Bounds on ground-state correlations in the t–J model on a two-dimensional net with 8-rings and two sites per cell at n = 5/8

Spin-½ electrons move on an infinite two-dimensional lattice with sites A and B in each cell, and the operators c are projected so that no site is doubly occupied. Each cell's bonds, with the far end's cell offset in brackets, are of two types:
  α: A–B
  β: A–A(0,1), B–B(1,1)
Each site has three bonds.

  H = Σ_bonds [−t T_ij + J(S_i·S_j − (1/4) n_i n_j)],

with T_ij = Σ_σ (c†_iσ c_jσ + h.c.), n_i = n_i↑ + n_i↓ and S_i the spin at i. Here t = 1 and J = 0.5. There are n = 5/8 electrons per site, or 5/4 per cell, and e is the ground-state energy per site. What can be proved about ⟨n(A00) n(B00)⟩ and ⟨S(A00)·S(B00)⟩ and about other local means, in any ground state averaged over the translations and point symmetries of H? Sites are named by position, so B10 is site B of cell (1,0).

Bounds and proved ranges are rounded outwards (lower ends down, upper ends up), and a tiny safety margin can shift even round values. Percentages and ratios come from the printed numbers.

Averaging also over spin rotations changes none of the means bounded here. The state's expectation values (moments) have the given density, and obey four more kinds of constraint. Minimizing and maximizing a mean over all symmetric moments that do so is a semidefinite program, whose dual certifies the range.

Positivity: ⟨O†O⟩ ≥ 0 for every O on one bond, and for all linear combinations of the following. Operators are taken from windows: those of radius 0 to 3, counted in bonds, around the sites A00 B00 A01 B01 A11 B11 A12 B12 hold 8, 16, 32 and 56 sites. The largest supplies c_i. That of radius 1 supplies S_i; n_i; c†_i c_j; c_i c_j; ñ_i c_j; S_i c_j; S_i S_j. Here a pair i, j is a bond; ñ_i = n_i − 2/3. Adjoints and all spin components are included. These involve 608 moments and give e ≥ −0.944.

Energy: a ground state lies below every trial state. Uncorrelated sites, filled at random, have energy −75/1024. A Fermi sea with one fixed spin direction on each site (a net spin of 0.31 per site) gives e ≤ −0.711. Separate strips holding 11/12 of the bonds, in matrix-product states of bond dimension 120, give e ≤ −0.781. So the moments' energy is held below −0.781.

Stationarity: ⟨[H, O]⟩ = 0 for every number-conserving O. A search among O of low degree gave five independent equations with no new moments, raising the bound to −0.943.

Stability: the state is a ground state of H − μN for some chemical potential μ, so ⟨O†[H − μN, O]⟩ ≥ 0. This is imposed for linear combinations of one-site operators from the window of radius 1. Since μ is unknown, they have to conserve N. For Hermitian O it is the sum rule ⟨[O, [H, O]]⟩ ≥ 0:
  O = n(A00) gives ⟨T(A00,B00)⟩ + 2⟨T(A00,A01)⟩ ≥ 0;
  O = Sᶻ(A00) gives 0.25⟨T(A00,B00)⟩ − (1/3)⟨S(A00)·S(B00)⟩ + 0.5⟨T(A00,A01)⟩ − (2/3)⟨S(A00)·S(A01)⟩ ≥ 0.

The table has the proved ranges as constraints are added, and then as some are weakened again.
constraints | ⟨n(A00) n(B00)⟩ | ⟨S(A00)·S(B00)⟩ | seconds
single bonds and energy | 0.249 to 0.626 | −0.469 to 0.157 | <0.1
positivity and energy | 0.249 to 0.512 | −0.360 to 0.116 | 5
+ stationarity | 0.249 to 0.512 | −0.359 to 0.115 | 5
+ stability | 0.249 to 0.512 | −0.359 to 0.115 | 5
all four, with the mean-field ceiling −0.711 | 0.249 to 0.542 | −0.388 to 0.125 | 5
no energy ceiling | 0.249 to 0.626 | −0.469 to 0.146 | 4
no energy ceiling and no stability | 0.249 to 0.626 | −0.469 to 0.157 | 3
For ⟨n(A00) n(B00)⟩, stationarity leaves the range as it is. With no ceiling it is 1.4 times as wide. For ⟨S(A00)·S(B00)⟩, stationarity narrows the range hardly at all. With no ceiling it is 1.3 times as wide.

With all constraints, the proved ranges are these, beside uncertified values.
mean | bonds apart | proved range | best trial state | mean field
⟨T(A00,B00)⟩ | 1 | −0.053 to 0.751 | 0.558 | 0.486
⟨T(A00,A01)⟩ | 1 | 0.208 to 0.635 | 0.373 | 0.468
⟨T(A00,A02)⟩ | 2 | −0.428 to 0.574 | 0.033 | −0.100
⟨T(A00,B01)⟩ | 2 | −0.238 to 0.386 | 0.127 | −0.125
⟨S(A00)·S(B00)⟩ | 1 | −0.359 to 0.115 | −0.130 | 0.083
⟨S(A00)·S(A01)⟩ | 1 | −0.244 to 0.092 | −0.065 | 0.084
⟨S(A00)·S(B01)⟩ | 2 | −0.332 to 0.250 | −0.033 | 0.097
⟨S(A00)·S(A02)⟩ | 2 | −0.382 to 0.250 | 0.006 | 0.097
⟨n(A00) n(B00)⟩ | 1 | 0.249 to 0.512 | 0.321 | 0.332
⟨n(A00) n(A01)⟩ | 1 | 0.252 to 0.472 | 0.355 | 0.336
⟨n(A00) n(A02)⟩ | 2 | 0.228 to 0.548 | 0.387 | 0.388
⟨n(A00) n(B01)⟩ | 2 | 0.260 to 0.513 | 0.382 | 0.387

The sign of the spin correlation is left open for ⟨S(A00)·S(B00)⟩, ⟨S(A00)·S(A01)⟩, ⟨S(A00)·S(B01)⟩ and ⟨S(A00)·S(A02)⟩. The ranges exclude none of the mean-field values. The energy itself is known to 23% of the 0.708 gained over the uncorrelated sites: −0.943 ≤ e ≤ −0.781.